A particle on a graph of seven sites and ten bonds with three leads

A particle hops with amplitude −1 along the bonds 1–2, 1–3, 2–4, 3–4, 3–5, 3–6, 4–7, 5–6, 5–7, 6–7, and along semi-infinite chains: two at site 2 and one at site 7. The graph's sites have energies ε, and the chains' sites 0. Is the bottom of the spectrum, E₀, a bound state below the band edge −2?
  (a) ε = (2, 0, 3, 1, 1, 2, 3)
  (b) ε = (1, 0, 1, 0, 1, −1, −1)
  (c) ε = (0, 0, 0, −1, −1, 0, −1)
  (d) ε = (0, 0, 0, 0, 0, 0, 0)

Bounds are rounded outwards (lower ones down, upper ones up). Percentages come from the rounded numbers as printed.

(a) No hopping is positive, so for any positive ψ, H minus the ratios Hψ/ψ is a sum of squares. The least ratio is therefore a lower bound, even if ψ is not normalizable. Let ψ change by a factor x with each step out along a chain, where the ratio is then −x − 1/x. With x = 2/3 and ψ = (8, 26, 6, 12, 5, 4, 5), Hψ on the graph is
  16 − 26 − 6 = −16, −8 − 12 − 104/3 = −164/3, 18 − 8 − 12 − 5 − 4 = −11, 12 − 26 − 6 − 5 = −25, 5 − 6 − 4 − 5 = −10, 8 − 6 − 5 − 5 = −8, 15 − 12 − 5 − 4 − 10/3 = −28/3
The least ratio is −82/39 there and −13/6 outside, so E₀ ≥ −13/6 ≥ −2.1667.

For an upper bound, take x = 2/3 and ψ = (2, 7, 1, 3, 1, 1, 1). A chain at site i has the amplitudes ψᵢx, ψᵢx², …, which add ψᵢ²x²/(1 − x²) to the squared norm and −2ψᵢ²x/(1 − x²) to the energy. Over the chains Σψᵢ² = 99, so ⟨H⟩ = [−2(14 + 2 + 21 + 3 + 1 + 1 + 3 + 1 + 1 + 1) + 8 + 3 + 9 + 1 + 2 + 3 − 99·(12/5)]/[66 + 99·(4/5)] = −769/363 ≤ −2.1184. As that is below −2, the particle binds.

Hence −2.1667 ≤ E₀ ≤ −2.1184, a gap of 41% of the trial state's binding energy (2.1184 − 2 = 0.1184). Numerically (uncertified) E₀ ≈ −2.1267, so the lower bound has 83% of the slack.

(b) With x = 1/3 and ψ = (6, 8, 14, 15, 15, 24, 27), Hψ is
  6 − 8 − 14 = −16, −6 − 15 − 16/3 = −79/3, 14 − 6 − 15 − 15 − 24 = −46, −8 − 14 − 27 = −49, 15 − 14 − 24 − 27 = −50, −24 − 14 − 15 − 27 = −80, −27 − 15 − 15 − 24 − 9 = −90
The least ratio is −10/3 there and −10/3 outside, so E₀ ≥ −10/3 ≥ −3.3334.

For an upper bound, take x = 1/3 and ψ = (1, 2, 4, 4, 4, 7, 8). Over the chains Σψᵢ² = 72, so ⟨H⟩ = [−2(2 + 4 + 8 + 16 + 16 + 28 + 32 + 28 + 32 + 56) + 1 + 16 + 16 − 49 − 64 − 72·(3/4)]/[166 + 72·(1/8)] = −578/175 ≤ −3.3028. As that is below −2, the particle binds.

Hence −3.3334 ≤ E₀ ≤ −3.3028, a gap of 2.3% of the trial state's binding energy (3.3028 − 2 = 1.3028). Numerically E₀ ≈ −3.3121, so the lower bound has 70% of the slack.

(c) With x = 3/10 and ψ = (9, 10, 21, 22, 26, 21, 29), Hψ is
  −10 − 21 = −31, −9 − 22 − 6 = −37, −9 − 22 − 26 − 21 = −78, −22 − 10 − 21 − 29 = −82, −26 − 21 − 21 − 29 = −97, −21 − 26 − 29 = −76, −29 − 22 − 26 − 21 − 87/10 = −1067/10
The least ratio is −97/26 there and −109/30 outside, so E₀ ≥ −97/26 ≥ −3.7308.

For an upper bound, take x = 2/7 and ψ = (2, 2, 5, 5, 6, 5, 7). Over the chains Σψᵢ² = 57, so ⟨H⟩ = [−2(4 + 10 + 10 + 25 + 30 + 25 + 35 + 30 + 42 + 35) − 25 − 36 − 49 − 57·(28/45)]/[168 + 57·(4/45)] = −4781/1298 ≤ −3.6833. As that is below −2, the particle binds.

Hence −3.7308 ≤ E₀ ≤ −3.6833, a gap of 2.8% of the trial state's binding energy (3.6833 − 2 = 1.6833). Numerically E₀ ≈ −3.6881, so the lower bound has 90% of the slack.

(d) With x = 4/11 and ψ = (15, 17, 30, 24, 27, 27, 28), Hψ is
  −17 − 30 = −47, −15 − 24 − 136/11 = −565/11, −15 − 24 − 27 − 27 = −93, −17 − 30 − 28 = −75, −30 − 27 − 28 = −85, −30 − 27 − 28 = −85, −24 − 27 − 27 − 112/11 = −970/11
The least ratio is −485/154 there and −137/44 outside, so E₀ ≥ −485/154 ≥ −3.1494.

For an upper bound, take x = 1/3 and ψ = (4, 4, 8, 6, 7, 7, 7). Over the chains Σψᵢ² = 81, so ⟨H⟩ = [−2(16 + 32 + 24 + 48 + 56 + 56 + 42 + 49 + 49 + 49) − 81·(3/4)]/[279 + 81·(1/8)] = −7222/2313 ≤ −3.1223. As that is below −2, the particle binds.

Hence −3.1494 ≤ E₀ ≤ −3.1223, a gap of 2.4% of the trial state's binding energy (3.1223 − 2 = 1.1223). Numerically E₀ ≈ −3.1256, so the lower bound has 88% of the slack.